Seven strictly correlated electrons in a Gaussian cloud

In continuous three-dimensional space, seven electrons have a density ρ ∝ exp(−r²). Pairs at distance d repel with w = 1/d. V is the least mean repulsion of any plan, a joint distribution of the 7 positions with density ρ.

Bounds on V are rounded outwards (lower ones down, upper ones up), and percentages come from the printed numbers unless stated otherwise.

A first bound uses only ∫r²ρ = 7·1.5 = 10.5. As Σ_{i<j} d² = 7Σ|r_i|² − |Σr_i|², the mean d² of the 21 pairs is at most (1/3)·10.5 = 3.5, and since w is falling and convex in d², V is at least 21 times w at that d²: V ≥ 11.2.

Upper bounds. The mean number N(r) within r is 1, 2, … at r = 0.620, 0.825, 1.00, 1.18, 1.38, 1.65. Cut ρ into 1400 thin shells of equal weight, deal them into 200 equally likely configurations, optimize each one's angles and rotate it at random. Placing electrons at N(r) = t, 1 + t, 2 + t, … for 0 < t < 1 gives V ≤ 12.9744, the zigzag t, 2 − t, 2 + t, 4 − t, 4 + t, … gives 12.9155, and annealing the deal gives 12.9044 (3 s).

Lower bounds. Suppose w ≥ g = u(r) + u(r′) + Σ_{l≤L} K_l(r, r′) P_l(cos θ) at all radii and mutual angles θ, where each kernel K_l is positive semidefinite. Summed over all pairs and self-pairs, its term is a sum of squared multipole moments, which average at least those of ρ (zero for l > 0). So V ≥ 6∫ρu + ½∬ρρK₀ − ½Σ∫ρK_l(r, r). A semidefinite program finds g in 18 radial splines, and interval arithmetic checks it everywhere, lowering it slightly where needed. Gaps to the best plan are relative to its repulsion:
L | unknowns | V ≥ | gap | time | g at r = r′ = 1.1
0 | 171 | 10.0750 | 22% | 3 s | 0.455
1 | 342 | 12.6253 | 2.2% | 4 s | 0.637 + 0.252 cos θ
2 | 513 | 12.8942 | 0.079% | 5 s | 0.688 + 0.325 cos θ + 0.091 P₂
3 | 684 | 12.8956 | 0.068% | 6 s | 0.693 + 0.334 cos θ + 0.101 P₂ + 0.005 P₃
4 | 855 | no gain | 0.068% | 8 s | 0.693 + 0.334 cos θ + 0.101 P₂ + 0.005 P₃
Terms of g under 0.0005 in size are left out.

So 12.8956 ≤ V ≤ 12.9044. What follows is uncertified. In the best plan, multipole fluctuations account for 35% of the unrounded gap (l = 1), 4% (l = 2) and 9% (l = 3). The rest is any other l, w − g on the plan's pairs, and discretization.

The bound's derivative approximates the Kantorovich potential v = δV/δρ; a trap −v would balance the repulsion. The last three columns are averages over the best plan, for an electron at r and for the count within r:
r | N(r) | ρ | v − v(2.1) | r² × outward force | distance to nearest neighbour | count's variance
0.34 | 0.19 | 1.1 | 2.86 | 0.14 | 1.1 | 0.16
0.51 | 0.60 | 0.97 | 2.61 | 0.42 | 1.1 | 0.24
0.68 | 1.26 | 0.79 | 2.30 | 0.92 | 1.1 | 0.19
0.8 | 1.86 | 0.66 | 2.07 | 1.30 | 1.1 | 0.37
0.92 | 2.53 | 0.54 | 1.82 | 1.71 | 1.2 | 0.75
1 | 2.99 | 0.46 | 1.66 | 1.98 | 1.2 | 0.83
1.1 | 3.57 | 0.37 | 1.47 | 2.31 | 1.2 | 0.50
1.3 | 4.64 | 0.23 | 1.10 | 2.94 | 1.3 | 0.61
1.4 | 5.11 | 0.18 | 0.931 | 3.23 | 1.4 | 0.76
1.6 | 5.86 | 0.097 | 0.621 | 3.74 | 1.5 | 0.41
1.8 | 6.37 | 0.049 | 0.348 | 4.16 | 1.6 | 0.23
2.1 | 6.78 | 0.015 | 0 | 4.64 | 1.7 | 0.17

How closely the rounded series for g follow w at r = r′ = 1.1:
θ | w | L = 1 | L = 2 | L = 4
15° | 3.482 | 0.880 | 1.084 | 1.110
30° | 1.756 | 0.855 | 1.026 | 1.047
45° | 1.188 | 0.815 | 0.941 | 0.954
60° | 0.909 | 0.763 | 0.839 | 0.845
75° | 0.747 | 0.702 | 0.736 | 0.737
90° | 0.643 | 0.637 | 0.643 | 0.643
105° | 0.573 | 0.572 | 0.568 | 0.568
120° | 0.525 | 0.511 | 0.514 | 0.516
150° | 0.471 | 0.419 | 0.463 | 0.465
180° | 0.455 | 0.385 | 0.454 | 0.455

Each program's dual is a relaxed pair distribution. In any plan 7 + 2⟨Σ_{i<j} P_l(cos θ)⟩ is a mean square, but these distributions need to keep it nonnegative only for l ≤ L:
l | L = 1 | L = 2 | L = 4 | plan
1 | 0.2 | 0.3 | 0.3 | 0.4
2 | −10 | 0.6 | 0.6 | 0.5
3 | 14 | −1.8 | 0.5 | 1.2
4 | 16 | 24 | 22 | 20
5 | −1.0 | −0.8 | 0.1 | 2.4
6 | 4 | 10 | 10 | 7

Some of the plan's configurations, as radii and angles from the outermost, with their repulsion before rounding:
1.7 at 0°, 1.2 at 94°, 1.2 at 93°, 1.2 at 92°, 1.2 at 92°, 0.84 at 179°, 0.27 at 5°: repulsion 13.1
2.0 at 0°, 1.3 at 101°, 1.2 at 96°, 1.1 at 90°, 1.0 at 86°, 0.73 at 176°, 0.40 at 22°: repulsion 12.9
1.7 at 0°, 1.6 at 109°, 1.5 at 103°, 0.93 at 82°, 0.85 at 78°, 0.79 at 171°, 0.48 at 59°: repulsion 12.9
2.1 at 0°, 1.5 at 111°, 1.4 at 108°, 0.95 at 79°, 0.91 at 77°, 0.67 at 168°, 0.54 at 48°: repulsion 12.8
1.8 at 0°, 1.7 at 118°, 1.4 at 105°, 0.92 at 80°, 0.75 at 71°, 0.73 at 167°, 0.60 at 64°: repulsion 12.8